Three lower bounds compared for a Hulthén potential with exponential terms

(a) A particle in three dimensions has H = −∇² + V with V = −10/(e^r − 1) + 10e^(−r) (ħ²/2m = 1). E₀ is its lowest energy. Bound E₀ by a solvable potential, by a factorization and by Temple's inequality.
(b) As in (a), with V = −16/(e^r − 1) + 10e^(−r).

Bounds are rounded outwards (lower ones down, upper ones up), and energy variances are rounded up. Gaps, percentages and ratios of misses come from the rounded numbers as printed.

(a) The ground state has no node, so work among s states. On u = rψ, with u(0) = 0, H acts as −u″ + Vu. Put z = 1 − e^(−r) ∈ (0, 1), so that z′ = 1 − z and V = −10/z + 20 − 10z.

The Hulthén potential V₀ = −10/z has levels eₙ = −(10 + (n + 1)²)²/(2n + 2)² while (n + 1)² < 10, and a continuum from −10. Since
  V − V₀ − 10 = 10 − 10z = 10(1 − z) ≥ 0
min–max gives E₀ ≥ −121/4 + 10 = −81/4.

For real W(r), integrating ‖u′ + Wu‖² by parts gives H = A†A + U, with A = d/dr + W and U = V + W′ − W² (it is enough to treat u that vanish near r = 0). As A†A ≥ 0, E₀ ≥ inf U, and a number lies under U if the difference can be written with no negative term. With W = a/z + b, U = −(a² + a)/z² + (−2ab + a − 10)/z + 20 − b² − 10z, and inf U is largest near a = −0.922 and b = 4.96. For W = 5 − 7/(8z),
  W′ = 7/(8z²) − 7/(8z) and W² = 49/(64z²) − 35/(4z) + 25
  U = 7/(64z²) − 17/(8z) − 5 − 10z
  z²(U + 137/8) = 7/64 − 17z/8 + 97z²/8 − 10z³ = (z − 1/10)²(81/8 − 10z) + 13/1600 ≥ 0
so E₀ ≥ −137/8 = −17.125.

Let E₁ be the bottom of the rest of the spectrum in this sector. With the same comparison to V₀ = −10/z, min–max gives E₁ ≥ −49/4 + 10 = −9/4. If E₁ ≥ ρ, then (H − E₀)(H − ρ) ≥ 0, so a state of mean energy η < ρ and variance σ² gives Temple's bounds η − σ²/(ρ − η) ≤ E₀ ≤ η.

For u = (1 − z/2)φ with φ = z e^(−4r), (H + 13)u = (2 − 17z/2 + 5z²)φ. Averaging over the normalized φ², ⟨zⁿ⁺¹⟩/⟨zⁿ⟩ = (n + 3)/(n + 11), so ⟨z⟩ = 3/11, ⟨z²⟩ = 1/11, ⟨z³⟩ = 5/143 and ⟨z⁴⟩ = 15/1001. Then
  ‖u‖² = ⟨1 − z + z²/4⟩ = 1 − 3/11 + 1/44 = 3/4
  (u, (H + 13)u) = ⟨2 − 19z/2 + 37z²/4 − 5z³/2⟩ = 2 − 57/22 + 37/44 − 25/286 = 93/572
  ‖(H + 13)u‖² = ⟨4 − 34z + 369z²/4 − 85z³ + 25z⁴⟩ = 4 − 102/11 + 369/44 − 425/143 + 375/1001 = 159/308
so η = −13 + (93/572)/(3/4) = −1828/143 and σ² = (159/308)/(3/4) − (31/143)² < 0.642. Thus E₀ ≥ −1828/143 − 0.642/(−9/4 + 1828/143) > −12.845.

So −12.845 ≤ E₀ ≤ −12.783, a gap of 0.48% of the binding energy. Numerically (uncertified) E₀ ≈ −12.8089. On the same scale the lower bounds −20.250, −17.125 and −12.845 miss it by 58%, 34% and 0.28%, and the upper by 0.20%. Here Temple's inequality comes 4.3161/0.0361 ≈ 120 times closer than the factorization.

(b) Put z = 1 − e^(−r) ∈ (0, 1), so that z′ = 1 − z and V = −16/z + 26 − 10z.

The Hulthén potential V₀ = −16/z has levels eₙ = −(16 + (n + 1)²)²/(2n + 2)² while (n + 1)² < 16, and a continuum from −16. Since
  V − V₀ − 16 = 10 − 10z = 10(1 − z) ≥ 0
min–max gives E₀ ≥ −289/4 + 16 = −225/4.

With W = a/z + b, U = −(a² + a)/z² + (−2ab + a − 16)/z + 26 − b² − 10z, and inf U is largest near a = −0.966 and b = 8.17. For W = 41/5 − 19/(20z),
  W′ = 19/(20z²) − 19/(20z) and W² = 361/(400z²) − 779/(50z) + 1681/25
  U = 19/(400z²) − 137/(100z) − 1031/25 − 10z
  z²(U + 53) = 19/400 − 137z/100 + 294z²/25 − 10z³ = (z − 1/16)²(8397/800 − 10z) + (11/800)(z − 11/16)² ≥ 0
so E₀ ≥ −53.

The Hulthén potential V₀ = −17/z has levels eₙ = −(17 + (n + 1)²)²/(2n + 2)² while (n + 1)² < 17, and a continuum from −17. Since
  z(V − V₀ − 17) = 1 + 9z − 10z² = (1 − z)(1 + 10z) ≥ 0
min–max gives E₁ ≥ −441/16 + 17 = −169/16 > −12.

For u = (1 − z/2)φ with φ = z e^(−7r), (H + 48)u = (1 − 13z/2 + 5z²)φ. Averaging over the normalized φ², ⟨zⁿ⁺¹⟩/⟨zⁿ⟩ = (n + 3)/(n + 17), so ⟨z⟩ = 3/17, ⟨z²⟩ = 2/51, ⟨z³⟩ = 10/969 and ⟨z⁴⟩ = 1/323. Then
  ‖u‖² = ⟨1 − z + z²/4⟩ = 1 − 3/17 + 1/102 = 5/6
  (u, (H + 48)u) = ⟨1 − 7z + 33z²/4 − 5z³/2⟩ = 1 − 21/17 + 11/34 − 25/969 = 121/1938
  ‖(H + 48)u‖² = ⟨1 − 13z + 209z²/4 − 65z³ + 25z⁴⟩ = 1 − 39/17 + 209/102 − 650/969 + 25/323 = 313/1938
so η = −48 + (121/1938)/(5/6) = −77399/1615 and σ² = (313/1938)/(5/6) − (121/1615)² < 0.189. Thus E₀ ≥ −77399/1615 − 0.189/(−12 + 77399/1615) > −47.9304.

So −47.9304 ≤ E₀ ≤ −47.9250, a gap of 0.011% of the binding energy. Numerically (uncertified) E₀ ≈ −47.92781. On the same scale the lower bounds −56.2500, −53.0000 and −47.9304 miss it by 17%, 11% and 0.0054%, and the upper by 0.0059%. Here Temple's inequality comes 5.07219/0.00259 ≈ 1958 times closer than the factorization.